Two-dimensional He₂³⁺ at a bond length of 0.2 in a trap, odd in z: finding a lower bound with a short, complete proof

An electron moves in the xz plane around two fixed nuclei on the z axis: A, of charge 2, at z = −0.1, and B, of charge 2, at z = 0.1. Its distances are a from A, b from B and r from the origin. A harmonic trap of frequency 20 is centred on the origin. E is the lowest level that is odd in z. In atomic units, without the constant Coulomb energy between A and B,
  H = −∇²/2 + V, with V = −2/a − 2/b + 200r².
A large variational calculation gives E ≈ 16.9143 (computed). The task is to prove a lower bound without a basis set.

Use the elliptic coordinates λ = 5(a + b) and μ = 5(a − b), and let p = λ² − μ², so that λ ≥ 1, −1 ≤ μ ≤ 1 and V = 2(−1 + λ² + μ²) − 40λ/p. The lowest state is unique and has no nodes beyond those that its symmetry forces, so it is χ times a function of λ and μ that is even in μ, where χ = z. As ∇²χ = 0, ∇²(χf) = χΔf, where Δf = ∇²f + 2∇χ·∇f/χ. Then
  |∇λ|² = 100(λ² − 1)/p, |∇μ|² = 100(1 − μ²)/p, ∇λ·∇μ = 0, Δλ = 300λ/p − 200/(λp), Δμ = 200/(μp) − 300μ/p.

The local energy of φ = χ exp(−S) is
  W = Hφ/φ = V + ΔS/2 − |∇S|²/2.
For any state ψ of this form, integration by parts gives ⟨ψ|H − W|ψ⟩ = ∫|∇ψ − ψ∇φ/φ|²/2 ≥ 0, so E ≥ inf W (Barta's inequality). Here S must be finite inside the region. It may have cusps, but no kink across a line, which would add a delta function to W. To be checked by hand, the proof must be short, so allow at most 25 terms in the numerator of W minus a constant, as one fraction in λ and μ. Limits are for ε → 0⁺. Proved bounds are rounded outwards.

A beam search adds simple terms to S one at a time, within that limit, with constants sized from the variational calculation. At each step it keeps up to three forms of S, judged by their gap to the computed E and the length of the numerator, and in all it tries about 190. The steps below retrace the winning form, and show in hindsight that all but the last fall short of the final bound. Each new term is compared with others that are picked afterwards, from those that do clearly worse, or from the best few of those that are too long for the search.

Start with S = αλ, for which
  W = −100α/(λp) − 50α²(λ² − 1)/p + 2(−1 + λ² + μ²) + 10(15α − 4)λ/p.
A search over simple configurations finds a few that bound inf W from above.
  At λ = 1, μ = 0 (between A and B, in the midplane), W is W₁ = 50α − 40.
  At λ = 3, μ = 1 (on the axis, 0.20 from B), W is W₂ = −50α² + 625α/12 + 3.
So inf W ≤ W₁/2 + W₂/2 = −25α² + 1225α/24 − 37/2 = 17401/2304 − 25(48α − 49)²/2304. Whatever the coefficients, that is at most 7.6.

Some candidates for a term βf, with all the coefficients optimized (computed):
  f | terms in the numerator | best β | inf W
  μ²/(5 + λ) | 21 | 0.15 | 10.2
  μ² | 7 | 0.026 | 10.5
  ln(5 + λ + μ) + ln(5 + λ − μ) | 27 | −0.79 | 9.2
  μ⁴ | 9 | no gain (meaning under about 1% of what is left to gain)
  1/(3 + μ) + 1/(3 − μ) | 27 | 0.32 | 10.2
Another candidate within the limit, ln(5 + λ²), does better at this step. But the winning form has f = μ², for which Δf = 200(3 − 4μ²)/p, so that S = αλ + βμ² and
  W = −100α/(λp) + 100β(1 − μ²)/p + 200β/p − 50α²(λ² − 1)/p + 2(−1 + λ² + μ²) + 10(15α − 4)λ/p − 300βμ²/p − 200β²μ²(1 − μ²)/p.
A search over simple configurations finds a few that bound inf W from above.
  At λ = 1, μ = 1 − ε (at B), εW tends to C₁ = 25α − 50β − 20, which must not be negative.
  At λ = 3, μ = 0 (in the midplane), W is W₁ = −400α²/9 + 1250α/27 + 100β/3 + 8/3.
So inf W ≤ W₁ + 2C₁/3 = −400α²/9 + 1700α/27 − 32/3 = 3769/324 − 25(24α − 17)²/324. Whatever the coefficients, that is at most 11.7.

Some candidates for a term γf, with all the coefficients optimized (computed):
  f | terms in the numerator | best γ | inf W
  λ/(1 + λ) | 17 | 0.49 | 11.2
  1/(1 + λ + μ) + 1/(1 + λ − μ) | 54 | −0.041 | 10.7
  ln(2 + μ) + ln(2 − μ) | 17 | 0.037 | 10.6
  1/λ | 9 | −0.14 | 11.8
  μ⁴/λ | 14 | −0.0015 | 10.6
  μ²/(2 + μ²) | 27 | 0.015 | 10.6
Another candidate within the limit, ln(3 + λ²), does better at this step. But the winning form has f = 1/λ, for which Δf = −100/(λp), so that S = αλ + βμ² + γ/λ and
  W = 100γ(λ² − 1)/(λ³p) + 100γ/(λ³p) − 50(2α + 3γ)/(λp) + 100β(1 − μ²)/p + 200β/p + 2(−1 + λ² + μ²) + 10(15α − 4)λ/p − 300βμ²/p − 200β²μ²(1 − μ²)/p − 50(α − γ/λ²)²(λ² − 1)/p.
A search over simple configurations finds a few that bound inf W from above.
  At λ = 1, μ = 0.75 (between A and B, 0.025 from B), W is W₁ = −225β²/2 + 800α/7 + 1200β/7 − 800γ/7 − 5057/56.
  At λ = 2, μ = 1 (on the axis, 0.10 from B), W is W₂ = −50α² + 25αγ − 25γ²/8 + 250α/3 − 100β/3 − 25γ/3 − 56/3.
  At λ = 3, μ = 1/3 (0.27 from B), W is W₃ = −45α² + 10αγ − 20β²/9 − 5γ²/9 + 375α/8 + 115β/4 − 15γ/8 + 49/18.
  At λ = 3, μ = 1 (on the axis, 0.20 from B), W is W₄ = −50α² + 100αγ/9 − 50γ²/81 + 625α/12 − 25β/2 − 25γ/12 + 3.
So inf W ≤ W₁/15 + 13W₂/30 + 7W₃/30 + 4W₄/15 = −91α²/2 + 871αγ/54 − 433β²/54 − 6409γ²/3888 + 23035α/336 + 181β/504 − 1369γ/112 − 19163/1512, which is concave. Whatever the coefficients, that is at most 13.2.

Some candidates for a term δf, with all the coefficients optimized (computed):
  f | terms in the numerator | best δ | inf W
  ln(5 + λ) | 17 | −7.9 | 15.5
  λ² | 10 | 0.073 | 16.2
  λ/(5 + λ) | 23 | −5.8 | 15.1
  ln(1.5 − μ²) | 23 | 0.0022 | 11.9
  μ²/λ² | 16 | no gain
  1/(3 + μ) + 1/(3 − μ) | 37 | −0.15 | 11.9
The winning form has f = λ², for which Δf = 200(4λ² − 3)/p, so that S = αλ + βμ² + γ/λ + δλ².
The optimum has α ≈ 0.375, β ≈ 0.0405, γ ≈ −0.394 and δ ≈ 0.0732. To leave room to round the coefficients, aim for E ≥ 16.1.

Round the coefficients to fractions one at a time, optimizing the rest again. Repeat with larger denominators, and keep the shortest proof found. With S = 0.38λ + 0.04μ² − 0.39/λ + 0.072λ²,
  p(V − 16.1) = −40λ − 18.1λ² + 2λ⁴ + 18.1μ² − 2μ⁴
  pΔS/2 = −18.5/λ − 21.6 + 57λ + 28.8λ² + 12 − 16μ²
  p|∇S|²/2 = 50(0.39/λ² + 0.38 + 0.144λ)²(λ² − 1) + 0.32μ²(1 − μ²)
The variables separate, as p(W − 16.1) = F + G with
  F = −18.5/λ − 21.6 + 17λ + 10.7λ² + 2λ⁴ − 50(0.39/λ² + 0.38 + 0.144λ)²(λ² − 1)
  G = 12 + 1.78μ² − 1.68μ⁴
Numerically, F is lowest near λ = 1.22, at −11.9958, and G near μ = 0.00, at 12.0000. As p > 0, it is enough to prove F ≥ −11.998 and G ≥ 11.998.
Clearing the denominators of F,
  N = 5000λ⁴(11.998 + F) = 38025 + 36075λ² − 64420λ³ − 86010λ⁴ + 84280λ⁵ + 22584λ⁶ − 27360λ⁷ + 4816λ⁸
Put λ = 1 + v, with v ≥ 0. Then
  N = 7990 − 61238v + 68603v² + 198116v³ + 53670v⁴ − 85080v⁵ − 34088v⁶ + 11168v⁷ + 4816v⁸
    Its terms come closest to cancelling near v = 0.22, so try simple squares, including some that are small there, and choose among them by linear programming:
    = (4 − 20v + 9v²)²(933 + 2200v + 2000v² + 800v³ + 118v⁴)/2 + 525(1 − 4v)² + 1 + 2v + 15v² + 456v³ + 5879v⁴/2 + 6460v⁵ + 1064v⁶ + 8v⁷ + 37v⁸
Clearing the denominators of G,
  M = 500(G − 11.998) = 1 + 890μ² − 840μ⁴
Using the symmetry, take 0 ≤ μ ≤ 1. Then
  M = 840μ²(1 − μ²) + 1 + 50μ²
In the final forms, every term is a product of squares and of factors that are nonnegative in the allowed ranges, so W ≥ 16.1 everywhere, and E ≥ 16.1.